Moment hierarchy for the transverse-field Ising ferromagnet on the frustrated bilayer square lattice, J = (−1, −1, −1), h = 4

Spins 1/2 with Pauli matrices X, Y, Z sit on the infinite frustrated bilayer square lattice. Its 2D cell has two sites (A1, A2), and A1(1,0) is A1 shifted by (1,0) cells. Each cell's nine bonds form three symmetry classes:
class 1, J₁ = −1: A1–A1(1,0), A1–A1(0,1), A2–A2(1,0), A2–A2(0,1) (in a layer, making separate nets)
class 2, J₂ = −1: A1–A2 (rungs, making dimers)
class 3, J₃ = −1: A1–A2(1,0), A1–A2(−1,0), A1–A2(0,1), A1–A2(0,−1) (diagonals between the layers, making separate nets)
H = Σ J ZᵢZⱼ − h Σ Xᵢ counts each bond once, with h = 4. Bound the ground-state energy per site, e.

Bounds and proved ranges are rounded outwards (lower ends down, upper ends up). Gaps and percentages come from the printed numbers.

Let z₁, z₂, z₃ be the means of ⟨ZZ⟩ over each class and x that of ⟨X⟩ over the sites. Then e = −2z₁ − 0.5 z₂ − 2z₃ − 4x. Squares give a first bound. Products are symmetrized, so that anticommuting strings cancel, and a string outside H is bounded by ±1.
Call A1 site 0 and A1(1,0), A1(−1,0), A1(0,1), A1(0,−1), A2, A2(1,0), A2(−1,0), A2(0,1), A2(0,−1) sites 1 to 9, with T₁ = Z₀Z₁+Z₀Z₂+Z₀Z₃+Z₀Z₄, T₂ = Z₀Z₅, T₃ = Z₀Z₆+Z₀Z₇+Z₀Z₈+Z₀Z₉ and T₄ = X₀. For V = −1.59 + 0.14 T₁ + 0.17 T₂ + 0.14 T₃ + T₄,
  0 ≤ V² = 2.5281 − 0.4452 T₁ − 0.5406 T₂ − 0.4452 T₃ − 3.18 T₄ + 0.0196 T₁² + 0.0476 T₁T₂ + 0.0392 T₁T₃ + 0.28 T₁T₄ + 0.0289 T₂² + 0.0476 T₂T₃ + 0.34 T₂T₄ + 0.0196 T₃² + 0.28 T₃T₄ + T₄².
On average T₁ = 4z₁, T₂ = z₂, T₃ = 4z₃, T₄ = x, T₁² ≤ 16, T₁T₂ = 4z₃, T₁T₃ ≤ 12 + 4z₂, T₁T₄ = 0, T₂² = 1, T₂T₃ = 4z₁, T₂T₄ = 0, T₃² ≤ 16, T₃T₄ = 0 and T₄² = 1, so −1.5904 z₁ − 0.3838 z₂ − 1.5904 z₃ − 3.18 x ≥ −4.6546.
Multiplying by 1.258 gives e ≥ −5.85549 + R, with the remainder R = 0.00073 z₁ − 0.01718 z₂ + 0.00073 z₃ + 0.00044 x (rounded away from zero). Since z₁ ≥ −1, z₂ ≤ 1, z₃ ≥ −1 and x ≥ −1, R ≥ −0.01908. So e ≥ −5.8746.

Any state bounds e from above. These repeat a unit along the given cell vectors, perhaps with commuting or disjoint gates on top, so that interval arithmetic can evaluate them on the infinite lattice.
optimized unit | repeated by | e ≤
two unentangled spins | (1,0) (0,1) | −5.3888
two spins with 9 commuting gates exp(−iθSᶻSᶻ), one a bond, in local axes | (1,0) (0,1) | −5.3945
one 16-site cluster | (2,−2) (1,3) | −5.3927
one 16-site cluster joined by four 4-site gates | (3,−2) (1,2) | −5.3940

The matrix ⟨P†Q⟩ over any list of operators is positive semidefinite in every state. A ground state averaged over symmetries keeps its energy, so entries can be equated under translations and 16 point operations, and many vanish or coincide by spin symmetries and time reversal. Optimizing over the remaining entries, or moments, is a semidefinite program, whose dual certificate is verified in interval arithmetic. The list is centred on A1, with 1 included, and reach is the sum of an operator's sites' distances from the centre, in bonds. For example, with A1, A1(1,0), A2, A2(1,0) as sites 0 to 3, the matrix's real part includes
P \ Q | Z₀ | Z₁ | Z₂ | Z₃ | iY₀
Z₀ | 1 | z₁ | z₂ | z₃ | x
Z₁ | z₁ | 1 | z₃ | z₂ | 0
Z₂ | z₂ | z₃ | 1 | z₁ | 0
Z₃ | z₃ | z₂ | z₁ | 1 | 0
iY₀ | x | 0 | 0 | 0 | 1

rung | operators added (how many) | moments | e ≥ | relative gap to −5.3945 | uncertified z₁, z₂, z₃, x | seconds
1 | X, Y, Z to reach 1 (30); H's own bond strings to reach 1 (9) | 33 | −5.4848 | 1.7% | 0.78, 0.78, 0.78, 0.49 | <0.1
2 | X, Y, Z to reach 4 (246); H's own bond strings to reach 4 (77) | 336 | −5.4305 | 0.67% | 0.79, 0.80, 0.79, 0.47 | 0.6
3 | other Pauli strings on bonds to reach 2 (168) | 987 | −5.4004 | 0.11% | 0.80, 0.80, 0.80, 0.46 | 2
4 | X, Y, Z to reach 5 (366); other Pauli strings on bonds to reach 3 (552) | 2458 | −5.3973 | 0.052% | 0.80, 0.80, 0.80, 0.45 | 23

Starting from rung 3's −5.4004, each group of operators is either dropped or extended by one shell, and the extensions' gains were used to choose rung 4:
operators | e ≥ if dropped | next reach (how many) | moments | e ≥ if extended
X, Y, Z | −5.4109 | 5 (366) | 1253 | −5.3999
H's own bond strings | −5.4008 | 5 (157) | 1251 | −5.4004
other Pauli strings on bonds | −5.4305 | 3 (552) | 2168 | −5.3976
products of spins two steps apart | absent | 2 (360) | 3158 | −5.3973
Dropping other Pauli strings on bonds costs most, 0.0301 or 510% of that rung's gap. Of the extensions that were run, that of products of spins two steps apart gains most, 0.0031 or 53% of that rung's gap.

Rung 4 raises the −5.8746 worked out above to −5.3973, with a separate certificate that isn't printed. So −5.3973 ≤ e ≤ −5.3945, which is 0.0057 to 0.0085 below the unentangled state's −5.3888. Quantum Monte Carlo on 968 sites at temperature 1/10 gives an uncertified −5.3945 ± 0.0012. Minimizing and maximizing a mean under rung 3 and e ≤ −5.3945 bounds it too.
symmetry-averaged mean | rung 4, uncertified | best trial state | proved range
z₁ | 0.797 | 0.799 | 0.760 to 0.828
z₂ | 0.797 | 0.799 | 0.760 to 0.829
z₃ | 0.797 | 0.799 | not run
x | 0.453 | 0.450 | 0.418 to 0.493
ZZ on A1–A1(1,1) (2 steps) | 0.794 | not run | 0.755 to 0.826
ZZ on A1–A2(1,1) (2 steps) | 0.794 | not run | 0.755 to 0.826
ZZ on A1–A1(2,1) (3 steps) | 0.793 | not run | 0.752 to 0.825
ZZ on A1–A2(2,1) (3 steps) | 0.793 | not run | not run
ZZ on A1–A1(2,2) (4 steps) | 0.793 | not run | not run

At other values of h, rung 3 and a state with commuting gates, its repeating unit and angles chosen afresh for each row, give these bounds, beside the rung's uncertified means:
h | e ≥ | e ≤ | relative gap | z₁ | z₂ | z₃ | x | ZZ on A1–A1(1,1)
1 | −4.5557 | −4.5555 | 0.0044% | 0.99 | 0.99 | 0.99 | 0.11 | 0.99
2 | −4.7231 | −4.7225 | 0.013% | 0.95 | 0.95 | 0.95 | 0.22 | 0.95
3 | −5.0039 | −5.0017 | 0.044% | 0.89 | 0.89 | 0.89 | 0.34 | 0.89
5 | −5.9160 | −5.9031 | 0.22% | 0.67 | 0.68 | 0.67 | 0.58 | 0.67
6 | −6.5538 | −6.5306 | 0.36% | 0.52 | 0.53 | 0.52 | 0.70 | 0.51
8 | −8.2045 | −8.1674 | 0.45% | 0.15 | 0.17 | 0.15 | 0.94 | 0.10